Bounds on the charge dispersion of a superconducting island with Josephson energy 25 cos φ + 12 cos 2φ + 5 cos 4φ

A superconducting island has H = 4(n − g)² + V in units of its charging energy e²/2C, with V = 25 cos φ + 12 cos 2φ + 5 cos 4φ. The phase φ has period 2π, and n = −i d/dφ counts Cooper pairs, with no cut-off. The offset charge is g. V has local minima of −22.9 at φ ≈ ±2.29; a local maximum of −8.00 at φ = π; a local maximum of 42.0 at φ = 0. Bound the charge dispersion, Δ, which is the ground energy at g = ½ minus that at g = 0.

Bounds, including derived ones, are rounded outwards (lower ones down, upper ones up). The relative width of Δ's interval comes from the printed numbers.

Gauging g away makes ψ periodic at g = 0 and antiperiodic at g = ½. Let E₀ be the lowest periodic level, and E₊ and E₋ the lowest even and odd antiperiodic ones, so that Δ = min(E₊, E₋) − E₀. In z = cos φ, V = 40z⁴ − 16z² + 25z − 7. Each of these states has the sign of a known function G, so μₜ = ∫zᵗ Gψ dφ are moments of a positive measure (Handy and Bessis). Write (H − E)Gh = GR, with primes for d/dz. Then ∫GRψ = 0 for h = zᵗ is their recursion, and their Hankel minors are nonnegative.
For E₀, with G = 1 and μ₀ = 1:
  R = (4z² − 4)h″ + 4zh′ + (40z⁴ − 16z² + 25z − 7 − E)h
  40μₜ₊₄ − 16μₜ₊₂ + 25μₜ₊₁ + [(4t² − 7) − E]μₜ − 4t(t − 1)μₜ₋₂ = 0
  μ₄ = 0.175 + 0.025E − 0.625μ₁ + 0.4μ₂
  μ₅ = 0.075μ₁ + 0.025Eμ₁ − 0.625μ₂ + 0.4μ₃
  μ₆ = 0.27 + 0.01E − 0.25μ₁ − 0.065μ₂ + 0.025Eμ₂ − 0.625μ₃
  μ₂μ₄ − μ₃² = 0.175μ₂ + 0.025Eμ₂ − 0.625μ₁μ₂ + 0.4μ₂² − μ₃² ≥ 0
For E₊, with G = cos(φ/2) and μ₀ = 1:
  R = (4z² − 4)h″ + (8z − 4)h′ + (40z⁴ − 16z² + 25z − 6 − E)h
  40μₜ₊₄ − 16μₜ₊₂ + 25μₜ₊₁ + [2(2t² + 2t − 3) − E]μₜ − 4tμₜ₋₁ − 4t(t − 1)μₜ₋₂ = 0
  μ₄ = 0.15 + 0.025E − 0.625μ₁ + 0.4μ₂
  μ₅ = 0.1 − 0.05μ₁ + 0.025Eμ₁ − 0.625μ₂ + 0.4μ₃
  μ₆ = 0.26 + 0.01E − 0.05μ₁ − 0.29μ₂ + 0.025Eμ₂ − 0.625μ₃
  μ₂μ₄ − μ₃² = 0.15μ₂ + 0.025Eμ₂ − 0.625μ₁μ₂ + 0.4μ₂² − μ₃² ≥ 0
For E₋, with G = sin(φ/2) and μ₀ = 1:
  R = (4z² − 4)h″ + (8z + 4)h′ + (40z⁴ − 16z² + 25z − 6 − E)h
  40μₜ₊₄ − 16μₜ₊₂ + 25μₜ₊₁ + [2(2t² + 2t − 3) − E]μₜ + 4tμₜ₋₁ − 4t(t − 1)μₜ₋₂ = 0
  μ₄ = 0.15 + 0.025E − 0.625μ₁ + 0.4μ₂
  μ₅ = −0.1 − 0.05μ₁ + 0.025Eμ₁ − 0.625μ₂ + 0.4μ₃
  μ₆ = 0.26 + 0.01E − 0.45μ₁ − 0.29μ₂ + 0.025Eμ₂ − 0.625μ₃
  μ₂μ₄ − μ₃² = 0.15μ₂ + 0.025Eμ₂ − 0.625μ₁μ₂ + 0.4μ₂² − μ₃² ≥ 0

An h with R > 0 contradicts this, and so excludes E. For G = 1 and E = −13,
  h = z⁴ − 0.4z³ − 0.9z² + 1.4z − 0.5
  h′ = 4z³ − 1.2z² − 1.8z + 1.4
  h″ = 12z² − 2.4z − 1.8
  R = 40z⁸ − 16z⁷ − 52z⁶ + 87.4z⁵ + 54.4z⁴ − 61.7z³ − 24.8z² + 11.1z + 4.2
R is positive for −1 < z < 1, with minimum 0.073 at z ≈ −0.412. Here h changes sign at z ≈ 0.518. Kept only where h < 0, so that hR < 0, the test function is a trial state of energy below E, so E₀ < −13.
For G = sin(φ/2) and E = −15,
  h = −z⁴ + z³ + z² − 1.34z + 1.5
  h′ = −4z³ + 3z² + 2z − 1.34
  h″ = −12z² + 6z + 2
  R = −40z⁸ + 40z⁷ + 56z⁶ − 94.6z⁵ − 20z⁴ + 87.44z³ + 35.5z² − 1.28z + 0.14
R is positive for −1 < z < 1. As h > 0 too, the local energy E + R/h exceeds E, and E₋ > −15 (Barta).
The table has the best bounds found as more moments are used, each with an exactly checked h. Diagonalization guides the search for E.

moments up to | E₀ | E₊ | E₋ | Δ | seconds
z⁴ | [−23.0, 42.3] | [−22.0, 43.3] | [−22.0, 43.1] | ≤ 66.1 | 0.09
z⁶ | [−21.4, −5.3] | [−12.8, 1.5] | [−20.4, −6.6] | ≤ 14.8 | 0.1
z⁸ | [−15.0, −13.1] | [−11.4, −6.0] | [−14.8, −13.5] | ≤ 1.5 | 0.1
z¹⁰ | [−14.54, −13.73] | [−9.59, −9.20] | [−14.37, −13.88] | ≤ 0.66 | 0.1
z¹² | [−14.166, −14.140] | [−9.397, −9.310] | [−14.161, −14.143] | ≤ 0.023 | 0.2
z¹⁶ | [−14.15329, −14.15314] | [−9.35041, −9.34986] | [−14.15219, −14.15207] | [0.00095, 0.00122] | 0.3
z²⁰ | [−14.15321269, −14.15321226] | [−9.3501498, −9.3501480] | [−14.15212962, −14.15212919] | [0.00108264, 0.00108350] | 0.4

The last interval for Δ has a width of 7.9×10⁻⁴ times its midpoint. At g = ½ the ground state is odd about φ = 0 in this gauge, and the first excitation energy lies in [4.80197939, 4.80198162].

The same method gives Δ as the capacitance is scaled, with V and the unit of energy kept. The factor 3 was not tried, as diagonalization gives too small a Δ there.

factor | Δ
0.5 | [0.027255, 0.027269]
1 | [0.00108264, 0.00108350]
2 | [0.00001302399, 0.00001302426]